The order of the levels of a sum of two powers

In the continuum in three dimensions, H = −∇² + V(r) (ħ = 1, mass ½), with V(r) = r^(3/2) − 15/√r. A level's label starts with its number of radial nodes plus one. In what order do the lowest levels come, and how short a proof does each step have?

Bounds are rounded outwards (lower ones down, upper ones up), and each staircase's heights away from the curve that it bounds, sometimes with an extra margin. Gaps between levels come from the printed numbers.

At a fixed energy ε, w = √r times the radial function obeys w″ = Qw in the variable ln r, with Q = (ℓ + ½)² + r²(V − ε). By Sturm's theorem its zeros count the sector's levels below ε, and raising Q can only remove zeros. So a staircase above Q can prove that one level is below ε, and a staircase below Q that the next is above. The table lists consecutive levels from a validated integration, with the running number of states, not counting spin. It then gives the uncertified kinetic energy, the gap to the next level, between the middles of their intervals and relative to the lower one's kinetic energy, a separating ε, and the fewest steps found for the two staircases, with at most 60 each and round radii.

level | E between | states | ⟨T⟩ | gap | ε | steps
1s | −15.700 and −15.699 | 1 | 5.88 | 110% | −11 | 5 + 3
1p | −9.247 and −9.246 | 4 | 4.71 | 33% | −8.5 | 12 + 18
2s | −7.703 and −7.702 | 5 | 4.96 | 39% | −6.4 | 13 + 6
1d | −5.778 and −5.777 | 10 | 4.64 | 28% | −5.1 | 10 + 16
2p | −4.500 and −4.499 | 13 | 5.08 | 25% | −3.9 | 21 + 30
3s | −3.2478 and −3.2477 | 14 | 5.47 | 0.35% | – | none found
1f | −3.2289 and −3.2288 | 21 | 4.89 | 24% | −2.9 | 16 + 9
2d | −2.035 and −2.034 | 26 | 5.36 | 17% | −1.4 | 17 + 10
1g | −1.105 and −1.104 | 35 | 5.25 | – | – | –

Two of these pairs of staircases are written out below. On a step of height ±k², let a be k times its length in ln r. Then y = w′/w becomes k(y + k tanh a)/(k + y tanh a) for +k², and k(y − k tan a)/(k + y tan a) for −k². A finite first step starts w at y = k, and the last step adds a zero if it's entered with y < −k. A wall is an infinitely high step, which starts w at zero or ends the count. Each row gives the radius where a step ends, its height (proved in interval arithmetic), a, the new y and the zeros so far. The proof itself uses unrounded a and y.

For 1d < −5.1, Q = 6.25 − 15r^(3/2) + 5.1r² + r^(7/2), and a staircase above Q must give at least one zero:
r | height | a | y | zeros
0.52 | 6.26 | – | 2.502 | 0
0.74 | 2.11 | 0.5125 | 1.758 | 0
0.92 | −0.15 | 0.08432 | 1.247 | 0
1.1 | −1.92 | 0.2476 | 0.7306 | 0
1.3 | −3.48 | 0.3116 | 0.1151 | 0
1.95 | −4.84 | 0.8920 | −2.453 | 0
2.25 | −1.47 | 0.1735 | −4.130 | 0
2.65 | 7.66 | 0.4529 | −8.058 | 0
3.5 | 50.72 | 1.981 | 13.47 | 1
∞ | wall | – | – | 1

For 2p > −5.1, Q = 2.25 − 15r^(3/2) + 5.1r² + r^(7/2), and a staircase below Q must give at most one zero:
r | height | a | y | zeros
0.19 | 1.19 | – | 1.091 | 0
0.275 | 0.48 | 0.2562 | 0.9067 | 0
0.35 | −0.21 | 0.1105 | 0.7017 | 0
0.42 | −0.89 | 0.1720 | 0.4763 | 0
0.49 | −1.59 | 0.1944 | 0.2123 | 0
0.57 | −2.41 | 0.2348 | −0.1540 | 0
0.65 | −3.24 | 0.2364 | −0.6000 | 0
0.74 | −4.16 | 0.2645 | −1.252 | 0
0.84 | −5.16 | 0.2879 | −2.300 | 0
1 | −6.66 | 0.4500 | −6.229 | 0
2.05 | −9.89 | 2.257 | −0.7004 | 1
2.3 | −8.01 | 0.3257 | −1.807 | 1
2.55 | −4.65 | 0.2225 | −2.832 | 1
2.8 | 0.81 | 0.08417 | −3.746 | 1
3.2 | 8.68 | 0.3934 | −5.044 | 1
∞ | 27.22 | – | k ≈ 5.217 | 1

For 1f < −2.9, Q = 12.25 − 15r^(3/2) + 2.9r² + r^(7/2), and a staircase above Q must give at least one zero:
r | height | a | y | zeros
0.68 | 12.26 | – | 3.501 | 0
0.89 | 5.44 | 0.6277 | 2.615 | 0
1.05 | 2.62 | 0.2676 | 2.136 | 0
1.2 | 0.5 | 0.09442 | 1.715 | 0
1.35 | −1.39 | 0.1389 | 1.288 | 0
1.45 | −3.13 | 0.1264 | 0.9733 | 0
1.6 | −4.17 | 0.2010 | 0.5078 | 0
1.75 | −5.5 | 0.2102 | 0.007257 | 0
2.25 | −6.5 | 0.6407 | −1.890 | 0
2.45 | −4.84 | 0.1873 | −2.756 | 0
2.65 | −1.79 | 0.1050 | −3.700 | 0
2.85 | 2.72 | 0.1200 | −4.784 | 0
3.1 | 10.7 | 0.2750 | −6.430 | 0
3.5 | 29.77 | 0.6622 | −10.31 | 0
4.2 | 86.13 | 1.692 | 42.79 | 1
∞ | wall | – | – | 1

For 2d > −2.9, Q = 6.25 − 15r^(3/2) + 2.9r² + r^(7/2), and a staircase below Q must give at most one zero:
r | height | a | y | zeros
0.52 | 1.5 | – | 1.225 | 0
0.72 | −1.1 | 0.3413 | 0.6024 | 0
0.89 | −3.4 | 0.3909 | −0.1388 | 0
1.05 | −5.6 | 0.3912 | −1.143 | 0
1.3 | −8.6 | 0.6263 | −4.545 | 0
2.6 | −13.3 | 2.528 | −1.052 | 1
3 | −8.7 | 0.4221 | −2.830 | 1
3.5 | 1.1 | 0.1617 | −4.691 | 1
∞ | 23.7 | – | k ≈ 4.868 | 1